Band bottom of a rhombohedral array of quantum dots with space group R3̄m

A particle in the infinite continuum has H = −∇²/(4π²) + V. The cell is spanned by two unit vectors 120° apart and a perpendicular one of length 2, with extra translations (2/3, 1/3, 1/3) and (1/3, 2/3, 2/3). With centres in fractional coordinates, V = −0.8 in balls of radius 0.23 centred at (0, 0, 4/15) and (0, 0, 11/15); and V = 0 elsewhere. Bound its least energy E₀.

Bounds are rounded outwards (lower ones down, upper ones up), and each term in a sum's upper bound is rounded up. Percentage widths come from the printed numbers.

The balls fill f = 6×(4π/3)×0.23³/(2×√3/2) ≈ 0.17655 of the cell. So ⟨V⟩ ≈ −0.14124, its variance is σ² ≈ 0.09304, and −0.8 ≤ E₀ ≤ −0.1412. Wave vectors are listed in the reciprocal basis, so exp(2πi G·r) is periodic for integers G = (h, j, l) with j + l − h divisible by 3, and |G|² = (4/3)[h² + hj + j² + 0.1875l²]. The ground state is periodic, and every wave but the constant has kinetic energy t = |G|² ≥ 19/12. Temple's bound is ⟨V⟩ − σ²/(19/12 − 0.8 − ⟨V⟩) ≥ −0.242. Capping all those t at 19/12 lowers H to 19/12 + V minus 19/12 times the projector on the constant. So E is a lower bound if 19/12 + V − E is positive, with harmonic mean at least 19/12. At E = −0.2224 that mean is 1/(0.17655/(19/12 − 0.5776) + 0.82345/(19/12 + 0.2224)) ≈ 1.58337.

The Fourier coefficients are V(G) = V f F S, where F = 3(sin x − x cos x)/x³ at x = 2π|G| × radius, and S is the mean of exp(−2πi G·r) over the centres. Let w sum |V(G)|² over a set of equivalent G, so that by Parseval the w total σ². Off the constant, H ≥ t − 0.8, so by the Schur complement any E below 47/60 with Σ w/(t − 0.8 − E) ≤ ⟨V⟩ − E is a lower bound. Try E = −0.1767, with F and w calculated from unrounded values:

G | count | t | x | F | S | w | w/(t − 0.6233) ≤
(1, 0, 1) | 6 | 19/12 | 1.82 | 0.706 | −0.105 | 0.000652 | 0.00068
(0, 0, 3) | 2 | 2.25 | 2.17 | 0.602 | 0.309 | 0.001383 | 0.00086
(0, 1, 2) | 6 | 7/3 | 2.21 | 0.590 | −0.978 | 0.03990 | 0.02334
(1, 1, 0) | 6 | 4 | 2.89 | 0.379 | 1 | 0.01717 | 0.00509
(1, 0, 4) | 6 | 16/3 | 3.34 | 0.248 | 0.914 | 0.006168 | 0.00131
(0, 2, 1) | 6 | 67/12 | 3.41 | 0.227 | −0.105 | 6.76×10⁻⁵ | 0.00002
(1, 1, 3) | 12 | 6.25 | 3.61 | 0.176 | 0.309 | 0.000707 | 0.00013
(2, 0, 2) | 6 | 19/3 | 3.64 | 0.170 | −0.978 | 0.00331 | 0.00058

The remaining 0.0237, or 25% of σ², has t ≥ 91/12 and adds at most 0.00341. The total, 0.03542, is under ⟨V⟩ − E ≥ 0.03546, so E₀ ≥ −0.1767, which beats −0.2224.

In real space, cut out a ball of radius 0.317 around each dot, with a free (Neumann) wall, which can only lower the energy. These don't overlap, and H ≥ 0 between them. At E = −0.3274 the radial solution sin(qr)/r has q ≈ 4.319, no node, and u′/u ≈ −1.534 at r = 0.23. The outer solution, with decay rate 3.5952 and no slope at the wall, has the lower value −1.535 there. Joined, they make a positive u with Hu ≥ Eu, so E₀ ≥ −0.3274, which is no better than −0.1767.

Now keep all waves below t = Λ, and write [g] for a function's matrix in them. Schur's bound subtracts ([V²] − [V]²)/(Λ − 0.8 − E) from [V]. Capping the kinetic energy at Λ replaces [V] by [1/(Λ + V − E)]⁻¹ − Λ + E, since a positive g is at least [1/g]⁻¹. Either way, E is a lower bound if t plus that matrix has no eigenvalue below E.

waves | Λ | Ritz (upper) | Schur | capped | width/(⟨V⟩ − E₀) | time
1 | 19/12 | −0.141 | −0.233 | −0.223 | 284% | 4 ms
15 | 4 | −0.160 | −0.181 | −0.178 | 62% | 5 ms
51 | 91/12 | −0.1692 | −0.1733 | −0.1731 | 14% | 9 ms
155 | 16 | −0.1695 | −0.1712 | −0.1711 | 5.5% | 45 ms
391 | 30.25 | −0.16996 | −0.17052 | −0.17051 | 1.9% | 0.2 s
999 | 667/12 | −0.17007 | −0.17029 | −0.17029 | 0.76% | 2.7 s

So −0.17029 ≤ E₀ ≤ −0.17007. The table's percentages take ⟨V⟩ − E₀ as 0.02883. From 155 waves on, the width falls about as Λ^−1.6. The Ritz state has kinetic energy 0.033, and 25% of its weight in the balls, which fill 18%.

Second-order perturbation theory has Σw/t ≈ 0.00041 + 0.00061 + 0.01710 + 0.00429 + 0.00116 + 0.00001 + 0.00011 + 0.00052, plus at most 0.00313. Its energy, in [−0.1686, −0.1654], is provably too high.

At other strengths:

V scaled by | ⟨V⟩ | capped, one wave | E₀ from 391 waves
−1 | 0.1412 | 0.0978 | [0.11928, 0.11968]
0.25 | −0.0353 | −0.0393 | [−0.03695, −0.03691]
1 | −0.1412 | −0.2224 | [−0.17051, −0.16996]
4 | −0.5650 | −2.0525 | [−1.212, −1.200]